Casimir bounds for Cr₇Ni₆ as a triangulated polyhedron with 13 vertices

Sites 1, 3, 4, 7, 11, 13 are Ni²⁺ (s = 1); sites 2, 5, 6, 8, 9, 10, 12 are Cr³⁺ (s = 3/2). H = Σ J Sᵢ·Sⱼ over 33 bonds (model values, cm⁻¹):
J = 20 on the path 1–2–…–5, 1–4, 1–9, 1–10, 2–4, 3–6, 3–8, 4–6, 4–10, 5–11, 6–7, 6–11, 7–8, 7–11, 7–12, 9–13, 10–11, 10–13, 11–12, 11–13, 12–13
J = 16 on 2–8, 2–9, 5–6, 5–10, 6–8, 8–9, 8–12, 9–10, 9–12
Bound E₀, the lowest of its 1.2×10⁷ energies, by splitting H into solvable pieces.

Bounds, including those in the coupled state's steps, are rounded outwards (lower ones down, upper ones up). Gaps, the slack and its shares come from the printed numbers.

If H is a sum of pieces, E₀ is at least the sum of their lowest eigenvalues. S(A) sums the spins on the sites A, so S(A)² = Σ s(s+1) + 2Σ Sᵢ·Sⱼ. Two such spins of sizes a and b, coupled to c (written a ⊗ b → c), have S(A)·S(B) = [c(c+1) − a(a+1) − b(b+1)]/2. Images are under the 4 symmetries generated by (1 3)(6 10)(7 13)(8 9) and (1 7)(2 12)(3 13)(4 11)(6 10)(8 9).

Minimizing each bond, E₀ ≥ −20×20×1×(3/2 + 1) − 4×20×1×(1 + 1) − 9×16×(3/2)×(3/2 + 1) = −1700. That would need S₈·S(2,3,6,7,9,12) = −4×3.75 − 2×2.5 = −20, below its minimum −13.5.

A star is a site with some of its neighbours. A linear program shares the couplings among stars:
  4 S₄·S(1,2,3,5,6,10) ≥ −4×1×(8 + 1) = −36; likewise S₁₁·S(5,6,7,10,12,13)
  8 S₆·S(3,4,5,7,8,11) ≥ −8×(3/2)×(7 + 1) = −96; likewise S₁₀·S(1,4,5,9,11,13)
  8 S₈·S(2,3,6,7,9,12) ≥ −8×(3/2)×(8 + 1) = −108; likewise S₉·S(1,2,8,10,12,13)
  8 S₂·S(1,3,4,8,9) ≥ −8×(3/2)×(6 + 1) = −84; likewise S₁₂·S(7,8,9,11,13)
  4 S₄·S(1,2,5,6,10) ≥ −4×1×(7 + 1) = −32; likewise S₄·S(2,3,5,6,10), S₁₁·S(5,6,7,10,12) and S₁₁·S(5,6,10,12,13)
  12 S₁·S(2,4,9,10) ≥ −12×1×(11/2 + 1) = −78; likewise S₃·S(2,4,6,8), S₇·S(6,8,11,12) and S₁₃·S(9,10,11,12)
  8 S₅·S(4,6,10,11) ≥ −8×(3/2)×(5 + 1) = −72
Pairs in several pieces get their full J: 12 + 8 = 20 on 1–2, 1–9, 1–10; 12 + 2×4 = 20 on 1–4; 8 + 3×4 = 20 on 2–4, 4–5, 4–6; 2×8 = 16 on 2–8, 5–6, 6–8, 8–9 (and pairs equivalent by symmetry). So E₀ ≥ −2×36 − 2×96 − 2×108 − 2×84 − 4×32 − 4×78 − 72 = −1160. No weights do better: ⟨Sᵢ·Sⱼ⟩ = −2.25 on 1–2, 2–8, 6–8; −1 on 1–4; −1.5 on 1–9, 2–4; −1.75 on 1–10; −1.875 on 4–5; −1.8125 on 4–6; −2.625 on 5–6; −3.75 on 8–9 (and images) obeys all such inequalities at this energy. But it makes S(2,8,9)² = 11.25 + 2×(−2×2.25 − 3.75) = −5.25, below its minimum 0.75.

Adding triangles:
  (4/3) S₄·S(2,5,6,10) ≥ −(4/3)×1×(6 + 1) = −28/3; likewise S₁₁·S(5,6,10,12)
  (4/3) S₁·S(2,9,10) ≥ −(4/3)×1×(9/2 + 1) = −22/3; likewise S₃·S(2,6,8), S₇·S(6,8,12) and S₁₃·S(9,10,12)
  (4/3) S₈·S(3,7,9) ≥ −(4/3)×(3/2)×(7/2 + 1) = −9; likewise S₉·S(1,8,13)
  (14/3) S(1,2,4)² ≥ (14/3)×(1/2)×(3/2) = 7/2; likewise S(2,3,4)², S(7,11,12)² and S(11,12,13)²
  (14/3) S(1,2,9)² ≥ 0; likewise S(2,3,8)², S(7,8,12)² and S(9,12,13)²
  (16/3) S(1,4,10)² ≥ (16/3)×(1/2)×(3/2) = 4; likewise S(3,4,6)², S(6,7,11)² and S(10,11,13)²
  4 S(1,9,10)² ≥ 0; likewise S(3,6,8)², S(6,7,8)² and S(9,10,13)²
  (10/3) S(2,8,9)² ≥ (10/3)×(1/2)×(3/2) = 5/2; likewise S(8,9,12)²
  4 S(4,5,6)² ≥ 0; likewise S(4,5,10)², S(5,6,11)² and S(5,10,11)²
  (8/3) S₅·S(4,11) ≥ −(8/3)×(3/2)×(2 + 1) = −12
Pairs in several pieces get their full J: 2×28/3 + 4/3 = 20 on 1–2, 2–4; 32/3 + 28/3 = 20 on 1–4; 28/3 + 8 + 2×4/3 = 20 on 1–9; 32/3 + 8 + 4/3 = 20 on 1–10, 4–6; 28/3 + 20/3 = 16 on 2–8; 2×8 + 8/3 + 4/3 = 20 on 4–5; 2×8 = 16 on 5–6, 6–8; 2×20/3 + 2×4/3 = 16 on 8–9 (and pairs equivalent by symmetry). Subtract the squares' s(s+1) terms, (392/3)×2 + (484/3)×(15/4) = 2599/3. So E₀ ≥ −2×28/3 − 4×22/3 − 2×9 + 4×7/2 + 4×4 + 2×5/2 − 12 − 2599/3 = −2728/3. Bicliques such as S(2,6)·S(3,4,8) gain nothing.

Any state's mean energy bounds E₀ from above. A collinear state with 2, 6, 10, 12 down frustrates 1–4, 1–9, 3–4, 3–8, 4–5, 5–11, 7–8, 7–11, 8–9, 9–13, 11–13 and gives −8×36 − 14×30 + 4×20 + 6×30 + 36 = −412. In a coupled state Sᵢ acts as gᵢS(A) (projection theorem), with g = 1 at first. Joining A to B adds the energy K times the product S(A)·S(B), where K = Σ J gᵢgⱼ over the bonds between them:
  Align S(1,13) to 2: g = 1/2.
  Align S(2,10,12) to 9/2: g = 1/3.
  Align S(3,5,7) to 7/2: g = 2/7 for s = 1 and 3/7 for s = 3/2.
  Align S(4,8,11) to 7/2: g = 2/7 for s = 1 and 3/7 for s = 3/2.
  S(1,13) with S₉, 2 ⊗ 3/2 → 5/2: product (8.75 − 6 − 3.75)/2 = −0.5, K = 2×20×(1/2) = 20, energy −10; g scales by (6 − 0.5)/8.75 = 22/35 and 13/35.
  S(3,5,7) with S(4,8,11), 7/2 ⊗ 7/2 → 4: product (20 − 15.75 − 15.75)/2 = −5.75, K = 2×20×(2/7)×(2/7) + 4×20×(2/7)×(3/7) = 640/49, energy −3680/49; g scales by 1/2 and 1/2.
  S(3,4,5,7,8,11) with S₆, 4 ⊗ 3/2 → 5/2: product (8.75 − 20 − 3.75)/2 = −7.5, K = 4×20×(1/7) + 2×16×(3/14) = 128/7, energy −960/7; g scales by (20 − 7.5)/8.75 = 10/7 and −3/7.
  S(1,9,13) with S(3…8,11), 5/2 ⊗ 5/2 → 5: product (30 − 8.75 − 8.75)/2 = 6.25, K = 2×20×(10/49)×(11/35) + 16×(15/49)×(13/35) = 1504/343, energy 9400/343; g scales by 1/2 and 1/2.
  S(1,3…9,11,13) with S(2,10,12), 5 ⊗ 9/2 → 1/2: product (0.75 − 30 − 24.75)/2 = −27, K = 4×20×(11/70)×(1/3) + 6×20×(5/49)×(1/3) + 3×16×(15/98)×(1/3) + 3×16×(13/70)×(1/3) = 10064/735, energy < −369.697.
So E₀ ≤ −10 − 3680/49 − 960/7 + 9400/343 − 369.697 < −564.53, with S = 1/2.

method | certified E₀ | relative gap to −606.88
33 bonds | ≥ −1700.00 | 180%
+ 449 stars | ≥ −1160.00 | 91%
+ 22 triangles | ≥ −909.34 | 50%
+ 48 bicliques | ≥ −909.34 | 50%
+ mixtures of S(A)², S(B)², S(A)·S(B) on pairs, ≤ 6 connected sites, stars or bicliques (0.8 s) | ≥ −678.22 | 12%
SDP, ⟨O†O⟩ ≥ 0 for O linear in the spins (28 moments, <0.1 s) | ≥ −856.83 | 41%
SDP, O quadratic (881 moments, 1 s) | ≥ −630.58 | 3.9%
collinear | ≤ −412.00 | 32%
coupled | ≤ −564.53 | 7.0%
matrix-product state (80 multiplets kept, S = 1/2, 4 s) | ≤ −606.88 | 0

Uncertified ⟨Sᵢ·Sⱼ⟩, averaged over images, in the matrix-product state (coupled state in brackets): −1.22 (−1.17) on 1–2, 0.23 (−0.03) on 1–4, −0.81 (−0.48) on 1–9, −1.37 (−1.24) on 1–10, −1.44 (−0.92) on 2–4, −1.27 (−1.52) on 2–8, −0.57 (−0.70) on 4–5, −1.17 (−0.99) on 4–6, −1.54 (−1.49) on 5–6, −0.90 (−1.64) on 6–8, −1.28 (0.71) on 8–9. The last split's slack, −606.88 + 909.34 = 302.46, divides among its pieces by how far their means in that state (from unrounded correlations) exceed their minima:
piece | mean | minimum | share with images
(14/3) S(1,2,9)² | 13.6 | 0 | 18%
4 S(1,9,10)² | 13.4 | 0 | 18%
(16/3) S(1,4,10)² | 16.8 | 4 | 17%
4 S(4,5,6)² | 11.7 | 0 | 15%
(14/3) S(1,2,4)² | 13.4 | 3.5 | 13%
(10/3) S(2,8,9)² | 12.1 | 2.5 | 6%
(4/3) S₁·S(2,9,10) | −4.5 | −22/3 | 4%
(4/3) S₈·S(3,7,9) | −3.9 | −9 | 3%
(8/3) S₅·S(4,11) | −3.0 | −12 | 3%
(4/3) S₄·S(2,5,6,10) | −5.8 | −28/3 | 2%
Rounding makes the shares total 99%.